Two nucleons and two Λ hyperons: energy bounds and binding

Point particles move in the three-dimensional continuum at zero total momentum, with H = Σkᵢpᵢ² + Σv(rᵢⱼ), p = −i∇, k = ħ²/2m = 20.74 (N) and 17.45 (Λ), and the model potentials
v(NN) = −30.6 exp(−(r/2)²),
v(NΛ) = −35.9 exp(−r²),
v(ΛΛ) = −11.1 exp(−(r/1.3)²).
Energies are in MeV and lengths in fm. States are symmetric in like particles' positions. N is a nucleon with a spin-averaged force. Bound the bottom E of the spectrum for NNΛ, NΛΛ and NNΛΛ, numbering particles as written, and decide what binds.

Bounds are rounded outwards (lower ones down, upper ones up), with the levels in sums and a split-off particle's shares rounded down.

Pairs. NN has its level in [−0.077254, −0.077253]; NΛ is unbound, at 35% of the critical strength; ΛΛ is unbound, at 20% of the critical strength.

Hall–Post bounds. The kinetic energy is T = Σkᵢpᵢ², with k = ħ²/2m. If T ≥ Σaᵢⱼpᵢⱼ², with each pᵢⱼ conjugate to rᵢⱼ, then H is at least a sum of two-body operators hᵢⱼ = aᵢⱼp² + vᵢⱼ, and E is at least the sum of their lowest levels. With ordinary relative momenta, the naive shares aᵢⱼ = (kᵢ + kⱼ)/3 drop each pair's overall motion, and the improved ones, (kᵢ + kⱼ)(mᵢ + mⱼ)/Σm, drop nothing. The optimized split lets spectators in: for a tetrahedron with squared edges Dᵢⱼ, pᵢⱼ contains (Dⱼₗ − Dᵢₗ)/2Dᵢⱼ of each pₗ. Matching T whenever pᵢ = −pⱼ and the rest vanish fixes the shares, and D is tuned, then rounded to whole numbers; at the exact optimum the bound levels have equal D⟨p²⟩. The k's, the shares and their equations are exact rationals, shown rounded but used unrounded; lists go by pair type (12, 13, …). One can instead split off one particle. Its motion relative to the rest has the kinetic coefficient k + 1/Σ(1/kᵢ), and that momentum is conjugate to all its distances. So its attractive pairs can share the coefficient, any others are dropped, and their levels add to the rest's energy.

NNΛ. Splitting off Λ frees 17.45 + 10.37 = 27.82, enough for a = 13.9 in each NΛ pair, and then nothing binds it. So E is exactly that of NN.

NΛΛ. Splitting off N frees 20.74 + 8.725 = 29.465, enough for a = 14.7 in each NΛ pair, and then nothing binds it. So E is exactly that of ΛΛ.

NNΛΛ. Here k = (20.74, 20.74, 17.45, 17.45), and the pair types are 12, 13 = 14 = 23 = 24 and 34. Naive shares (13.83, 12.73, 11.63) give E ≥ −6.8057 + 4 × (−0.0254) + 0 = −6.9073; improved ones (18.95, 19.095, 18.95) give −4.3253 + 4 × 0 + 0 = −4.3253. Edges D₁₂ = 6, D₁₃ = 38 and D₃₄ = 55 give p₁₂ = (p₁ − p₂)/2, p₁₃ = (p₁ − p₃)/2 + (8/19)p₂ + (17/76)p₄ and p₃₄ = (p₃ − p₄)/2. Matching needs
a₁₂ + 0.0249 a₁₃ ≈ 41.48
(1/4) a₁₂ + 1.9636 a₁₃ + (1/4) a₃₄ ≈ 38.19
2.0949 a₁₃ + a₃₄ ≈ 34.9
so T ≈ 41.15 p₁₂² + 13.32 (p₁₃² + p₁₄² + p₂₃² + p₂₄²) + 6.999 p₃₄² and E ≥ −0.0905 + 4 × (−0.0002) + 0 = −0.0913 (0.8 s), with D⟨p²⟩ ≈ (0.249, 0.258, –). Splitting off Λ frees about 17.45 + 6.505 = 23.955, enough for a = 9.85 in each NΛ pair and a = 4.23 in its ΛΛ pair, so E ≥ −0.0773 + 2 × (−0.8384) − 0.6268 = −2.3809.

Upper bounds from sums of K Gaussians exp(−Σcᵢⱼrᵢⱼ²), symmetrized as needed:
system | K | E ≤ | time
NNΛΛ | 16 | −0.077129 | 0.8 s
NNΛΛ | 40 | −0.077127 | 5.6 s
Bases with ⟨H⟩ ≥ 0 are left out. Temple's inequality needs a proved bound β on the next level that lies above these, and none was found for NNΛΛ.

Results. NNΛ is provably unbound. NΛΛ is provably unbound. NNΛΛ has −0.0913 ≤ E ≤ −0.077253 (from separated fragments); whether it lies below NNΛ + Λ (at least −0.077254) is undecided, but any margin is at most 0.015.